Positive operators on three qubits: is AB + BA ≥ 0?

X, Y, Z are Pauli matrices, and a string is a product of them. Show that A and B are nonnegative, and decide whether AB + BA ≥ 0, as it would be for numbers.
  (a) A = 3 − Z₃ + 2Y₁Y₃; B = 6 + X₁ − 4X₂ + X₃
  (b) A = 6 + 4Z₃ + 3Y₁Y₃; B = 7 − 4X₁ − X₂ − X₃
  (c) A = 4 + 3Z₃ − Y₁Y₃; B = 6 + X₁ − X₂ + 4X₃
  (d) A = 4 + Z₃ + 3Y₁Y₃; B = 5 − 2X₁ − 2X₂ − X₃

Bounds are rounded outwards (lower ones down, upper ones up).

(a) A sum Σ aP of mutually anticommuting strings squares to Σ a², so it is at least −√(Σ a²). Splitting the terms into such groups,
  −Z₃ + 2Y₁Y₃ ≥ −√(1 + 4) = −√5
and A ≥ 3 − √5 ≥ 0.76. Likewise
  X₁ − 4X₂ + X₃ ≥ −6 (term by term)
and B ≥ 0. If A and B commuted, that would settle it. But AB − BA = −2iY₃ − 4iZ₁Y₃ − 4iY₁Z₃.

Anticommuting pairs drop out of the symmetric product: AB + BA = 36 − 2X₁Z₃ + 8X₂Z₃ − 12Z₃ − 16Y₁X₂Y₃ + 24Y₁Y₃ + 6X₁ − 24X₂ + 6X₃. The question is whether M = AB + BA = 36 + 2H is nonnegative, where H = −X₁Z₃ + 4X₂Z₃ − 6Z₃ − 8Y₁X₂Y₃ + 12Y₁Y₃ + 3X₁ − 12X₂ + 3X₃.

Take these blocks side by side (unnormalized, with Z = 1 on ↑):
  4|↑↑⟩ − 2|↑↓⟩ − 2|↓↑⟩ + 3|↓↓⟩ on sites 1 and 3, with ⟨X₁⟩ = ⟨X₃⟩ = −28/33, ⟨Z₃⟩ = 7/33, ⟨X₁Z₃⟩ = −4/33, ⟨Y₁Y₃⟩ = −16/33
  |↑⟩ + |↓⟩ on site 2, with ⟨X₂⟩ = 1
A term's mean is the product of its parts' means in the blocks. This gives ⟨H⟩ = 4/33 + 4·(7/33) − 6·(7/33) − 8·(−16/33) + 12·(−16/33) + 3·(−28/33) − 12 + 3·(−28/33) = −58/3 ≤ −19.3333. Then ⟨M⟩ = 36 + 2·(−58/3) = −8/3 ≤ −2.6666, so the inequality is false. M's least eigenvalue (uncertified) is about −2.722.

(b) Grouping the terms,
  4Z₃ + 3Y₁Y₃ ≥ −√(16 + 9) = −5
and A ≥ 1. Likewise
  −4X₁ − X₂ − X₃ ≥ −6 (term by term)
and B ≥ 1. But AB − BA = −8iY₃ + 24iZ₁Y₃ + 6iY₁Z₃.

Now AB + BA = 84 − 32X₁Z₃ − 8X₂Z₃ + 56Z₃ − 6Y₁X₂Y₃ + 42Y₁Y₃ − 48X₁ − 12X₂ − 12X₃. The question is whether M = AB + BA = 84 + 2H is nonnegative, where H = −16X₁Z₃ − 4X₂Z₃ + 28Z₃ − 3Y₁X₂Y₃ + 21Y₁Y₃ − 24X₁ − 6X₂ − 6X₃.

Take these blocks side by side:
  3|↑↑⟩ + 2|↑↓⟩ + 2|↓↑⟩ + 6|↓↓⟩ on sites 1 and 3, with ⟨X₁⟩ = ⟨X₃⟩ = 36/53, ⟨Z₃⟩ = −27/53, ⟨X₁Z₃⟩ = −12/53, ⟨Y₁Y₃⟩ = −28/53
  |↑⟩ + |↓⟩ on site 2, with ⟨X₂⟩ = 1
This gives ⟨H⟩ = −16·(−12/53) − 4·(−27/53) + 28·(−27/53) − 3·(−28/53) + 21·(−28/53) − 24·(36/53) − 6 − 6·(36/53) = −2358/53 ≤ −44.4905. Then ⟨M⟩ = 84 + 2·(−2358/53) = −264/53 ≤ −4.9811, so the inequality is false. M's least eigenvalue is about −5.086.

(c) Grouping the terms,
  3Z₃ − Y₁Y₃ ≥ −√(9 + 1) = −√10
and A ≥ 4 − √10 ≥ 0.83. Likewise
  X₁ − X₂ + 4X₃ ≥ −6 (term by term)
and B ≥ 0. But AB − BA = 24iY₃ + 2iZ₁Y₃ + 8iY₁Z₃.

Now AB + BA = 48 + 6X₁Z₃ − 6X₂Z₃ + 36Z₃ + 2Y₁X₂Y₃ − 12Y₁Y₃ + 8X₁ − 8X₂ + 32X₃. The question is whether M = AB + BA = 48 + 2H is nonnegative, where H = 3X₁Z₃ − 3X₂Z₃ + 18Z₃ + Y₁X₂Y₃ − 6Y₁Y₃ + 4X₁ − 4X₂ + 16X₃.

Take these blocks side by side:
  3|↑↑⟩ − 7|↑↓⟩ − 3|↓↑⟩ + 5|↓↓⟩ on sites 1 and 3, with ⟨X₁⟩ = −22/23, ⟨X₃⟩ = −18/23, ⟨Z₃⟩ = −14/23, ⟨X₁Z₃⟩ = 13/23, ⟨Y₁Y₃⟩ = 3/23
  |↑⟩ + |↓⟩ on site 2, with ⟨X₂⟩ = 1
This gives ⟨H⟩ = 3·(13/23) − 3·(−14/23) + 18·(−14/23) + 3/23 − 6·(3/23) + 4·(−22/23) − 4 + 16·(−18/23) = −654/23 ≤ −28.4347. Then ⟨M⟩ = 48 + 2·(−654/23) = −204/23 ≤ −8.8695, so the inequality is false. M's least eigenvalue is about −9.068.

(d) Grouping the terms,
  Z₃ + 3Y₁Y₃ ≥ −√(1 + 9) = −√10
and A ≥ 4 − √10 ≥ 0.83. Likewise
  −2X₁ − 2X₂ − X₃ ≥ −5 (term by term)
and B ≥ 0. But AB − BA = −2iY₃ + 12iZ₁Y₃ + 6iY₁Z₃.

Now AB + BA = 40 − 4X₁Z₃ − 4X₂Z₃ + 10Z₃ − 12Y₁X₂Y₃ + 30Y₁Y₃ − 16X₁ − 16X₂ − 8X₃. The question is whether M = AB + BA = 40 + 2H is nonnegative, where H = −2X₁Z₃ − 2X₂Z₃ + 5Z₃ − 6Y₁X₂Y₃ + 15Y₁Y₃ − 8X₁ − 8X₂ − 4X₃.

Take these blocks side by side:
  5|↑↑⟩ + 2|↑↓⟩ + 3|↓↑⟩ + 6|↓↓⟩ on sites 1 and 3, with ⟨X₁⟩ = 27/37, ⟨X₃⟩ = 28/37, ⟨Z₃⟩ = −3/37, ⟨X₁Z₃⟩ = 3/37, ⟨Y₁Y₃⟩ = −24/37
  |↑⟩ + |↓⟩ on site 2, with ⟨X₂⟩ = 1
This gives ⟨H⟩ = −2·(3/37) − 2·(−3/37) + 5·(−3/37) − 6·(−24/37) + 15·(−24/37) − 8·(27/37) − 8 − 4·(28/37) = −855/37 ≤ −23.1081. Then ⟨M⟩ = 40 + 2·(−855/37) = −230/37 ≤ −6.2162, so the inequality is false. M's least eigenvalue is about −6.281.